Casimir bounds for Cr₁₀ as a closed ladder of 5 rungs with crossed diagonals

All 10 sites are Cr³⁺ (s = 3/2). H = Σ J Sᵢ·Sⱼ over 25 bonds (model values, cm⁻¹):
J = 12 on 1–7, 1–10, 2–6, 2–8, 3–7, 3–9, 4–8, 4–10, 5–6, 5–9
J = 10 on 1–6, 2–7, 3–8, 4–9, 5–10
J = 4 on 1–2, 1–5, 2–3, 3–4, 4–5, 6–7, 6–10, 7–8, 8–9, 9–10
Bound E₀, the lowest of its 1,048,576 energies, by splitting H into solvable pieces.

Bounds, including those in the coupled state's steps, are rounded outwards (lower ones down, upper ones up). Gaps, the slack and its shares come from the printed numbers.

If H is a sum of pieces, E₀ is at least the sum of their lowest eigenvalues. S(A) sums the spins on the sites A, so S(A)² = Σ s(s+1) + 2Σ Sᵢ·Sⱼ. Two such spins of sizes a and b, coupled to c (written a ⊗ b → c), have S(A)·S(B) = [c(c+1) − a(a+1) − b(b+1)]/2. Images are under the 20 symmetries generated by (2 5)(3 4)(7 10)(8 9), (1 2 3 4 5)(6 7 8 9 10) and (1 6)(2 7)(3 8)(4 9)(5 10).

Minimizing each bond, E₀ ≥ −10×4×(3/2)×(3/2 + 1) − 5×10×(3/2)×(3/2 + 1) − 10×12×(3/2)×(3/2 + 1) = −787.5. That would need S₁·S(2,5,6,7,10) = −5×3.75 = −18.75, below its minimum −12.75.

A star is a site with some of its neighbours. A linear program shares the couplings among stars:
  2 S₁·S(2,5,6,7,10) ≥ −2×(3/2)×(15/2 + 1) = −25.5 [10 images]
  3 S₁·S(6,7,10) ≥ −3×(3/2)×(9/2 + 1) = −24.75 [10 images]
  S₁·S(7,10) ≥ −(3/2)×(3 + 1) = −6 [10 images]
Pairs in several pieces get their full J: 2×2 = 4 on 1–2; 2×3 + 2×2 = 10 on 1–6; 2×3 + 2×2 + 2×1 = 12 on 1–7 (and pairs equivalent by symmetry). So E₀ ≥ −10×25.5 − 10×24.75 − 10×6 = −562.5. No weights do better: ⟨Sᵢ·Sⱼ⟩ = −2.25 on 1–2, 1–6; −3 on 1–7 (and images) obeys all such inequalities at this energy. But it makes S(1,2,6,7)² = 15 + 2×(−4×2.25 − 2×3) = −15, below its minimum 0.

Adding triangles and tetrahedra:
  S₁·S(6,7,10) ≥ −(3/2)×(9/2 + 1) = −8.25 [10 images]
  2 S(1,2,6,7)² ≥ 0; likewise S(1,5,6,10)², S(2,3,7,8)², S(3,4,8,9)² and S(4,5,9,10)²
  3 S₁·S(7,10) ≥ −3×(3/2)×(3 + 1) = −18 [10 images]
Pairs in several pieces get their full J: 2×4 + 2×1 = 10 on 1–6; 4 + 2×3 + 2×1 = 12 on 1–7 (and pairs equivalent by symmetry). Subtract the squares' s(s+1) terms, 40×3.75 = 150. So E₀ ≥ −10×8.25 − 10×18 − 150 = −412.5. Bicliques such as S(1,6)·S(2,5,7,10) gain nothing.

S(A)², S(B)² and S(A)·S(B) commute, so mixed pieces are solvable too, bonded or not:
  −0.6 S(1,2)·S(3,4,5,9) + 0.1 S(1,2)² + 0.3 S(3,4,5,9)² is least at 3 ⊗ 3 → 6: −0.6×9 + 0.1×12 + 0.3×12 = −0.6 [10 images]
  0.6 S(1,2)·S(6,7,8,10) + 0.6 S(1,2)² + 0.1 S(6,7,8,10)² is least at 3 ⊗ 6 → 3: 0.6×(−21) + 0.6×12 + 0.1×42 = −1.2 [10 images]
  3.2 S₁·S(6,7,10) + 0.5 S(6,7,10)² is least at 3/2 ⊗ 9/2 → 3: 3.2×(−8.25) + 0.5×24.75 = −14.025 [10 images]
  S₁·S(7,10) + 0.1 S(7,10)² is least at 3/2 ⊗ 3 → 3/2: (−6) + 0.1×12 = −4.8 [10 images]
Pairs in several pieces get their full J: 1.2 + 2×1 + 2×0.6 + 4×0.2 − 2×0.6 = 4 on 1–2; 1 + 0.6 + 4×0.2 − 4×0.6 = 0 on 1–3; 2×3.2 + 6×0.6 = 10 on 1–6; 2×3.2 + 2×1 + 6×0.6 = 12 on 1–7; 2×0.6 − 2×0.6 = 0 on 1–8 (and pairs equivalent by symmetry). Subtract the squares' s(s+1) terms, 47×3.75 = 176.25. So E₀ ≥ −10×0.6 − 10×1.2 − 10×14.025 − 10×4.8 − 176.25 = −382.5.

Any state's mean energy bounds E₀ from above. A collinear state with 6…10 down frustrates 1–2, 1–5, 2–3, 3–4, 4–5, 6–7, 6–10, 7–8, 8–9, 9–10 and gives −10×27 − 5×22.5 + 10×9 = −292.5. In a coupled state Sᵢ acts as gᵢS(A) (projection theorem), with g = 1 at first. Joining A to B adds the energy K times the product S(A)·S(B), where K = Σ J gᵢgⱼ over the bonds between them:
  Align S(1,2,5) to 9/2: g = 1/3, inner bonds 2×4×2.25 = 18.
  Align S(8,9,10) to 9/2: g = 1/3, inner bonds 2×4×2.25 = 18.
  S(1,2,5) with S₆, 9/2 ⊗ 3/2 → 3: product (12 − 24.75 − 3.75)/2 = −8.25, K = 10×(1/3) + 2×12×(1/3) = 34/3, energy −93.5; g scales by (24.75 − 8.25)/12 = 11/8 and −3/8.
  S(1,2,5,6) with S₃, 3 ⊗ 3/2 → 9/2: product (24.75 − 12 − 3.75)/2 = 4.5, K = 4×(11/24) = 11/6, energy 8.25; g scales by (12 + 4.5)/24.75 = 2/3 and 1/3.
  S(1,2,3,5,6) with S₇, 9/2 ⊗ 3/2 → 3: product (12 − 24.75 − 3.75)/2 = −8.25, K = 12×(11/36) + 10×(11/36) + 12×(1/3) + 4×(−1/4) = 175/18, energy −1925/24; g scales by (24.75 − 8.25)/12 = 11/8 and −3/8.
  S(1,2,3,5,6,7) with S₄, 3 ⊗ 3/2 → 9/2: product (24.75 − 12 − 3.75)/2 = 4.5, K = 4×(11/24) + 4×(121/288) = 253/72, energy 15.8125; g scales by (12 + 4.5)/24.75 = 2/3 and 1/3.
  S(1…7) with S(8,9,10), 9/2 ⊗ 9/2 → 0: product (0 − 24.75 − 24.75)/2 = −24.75, K = 6269/648, energy < −239.44.
So E₀ ≤ 2×18 − 93.5 + 8.25 − 1925/24 + 15.8125 − 239.44 < −353.08, with S = 0.

method | certified E₀ | relative gap to −369.54
25 bonds | ≥ −787.50 | 113%
+ 260 stars | ≥ −562.50 | 52%
+ 25 triangles and tetrahedra | ≥ −412.50 | 12%
+ 60 bicliques | ≥ −412.50 | 12%
40 pieces as above | ≥ −382.50 | 3.5%
SDP, ⟨O†O⟩ ≥ 0 for O linear in the spins (5 moments, <0.1 s) | ≥ −487.51 | 32%
SDP, O quadratic (76 moments, 0.1 s) | ≥ −371.62 | 0.56%
collinear | ≤ −292.50 | 21%
coupled | ≤ −353.08 | 4.5%
matrix-product state (80 multiplets kept, S = 0, 1 s) | ≤ −369.54 | 0

Uncertified ⟨Sᵢ·Sⱼ⟩, averaged over images, in the matrix-product state (coupled state in brackets): 2.02 (2.10) on 1–2, −2.43 (−2.57) on 1–6, −2.74 (−2.57) on 1–7. The last split's slack, −369.54 + 382.5 = 12.96, divides among its pieces by how far their means in that state (from unrounded correlations) exceed their minima:
piece | mean | minimum | share with images
S₁·S(7,10) + 0.1 S(7,10)² | −4.335 | −4.8 | 36%
3.2 S₁·S(6,7,10) + 0.5 S(6,7,10)² | −13.69 | −14.025 | 26%
−0.6 S(1,2)·S(3,4,5,9) + 0.1 S(1,2)² + 0.3 S(3,4,5,9)² | −0.34 | −0.6 | 20%
0.6 S(1,2)·S(6,7,8,10) + 0.6 S(1,2)² + 0.1 S(6,7,8,10)² | −0.96 | −1.2 | 19%
Rounding makes the shares total 101%.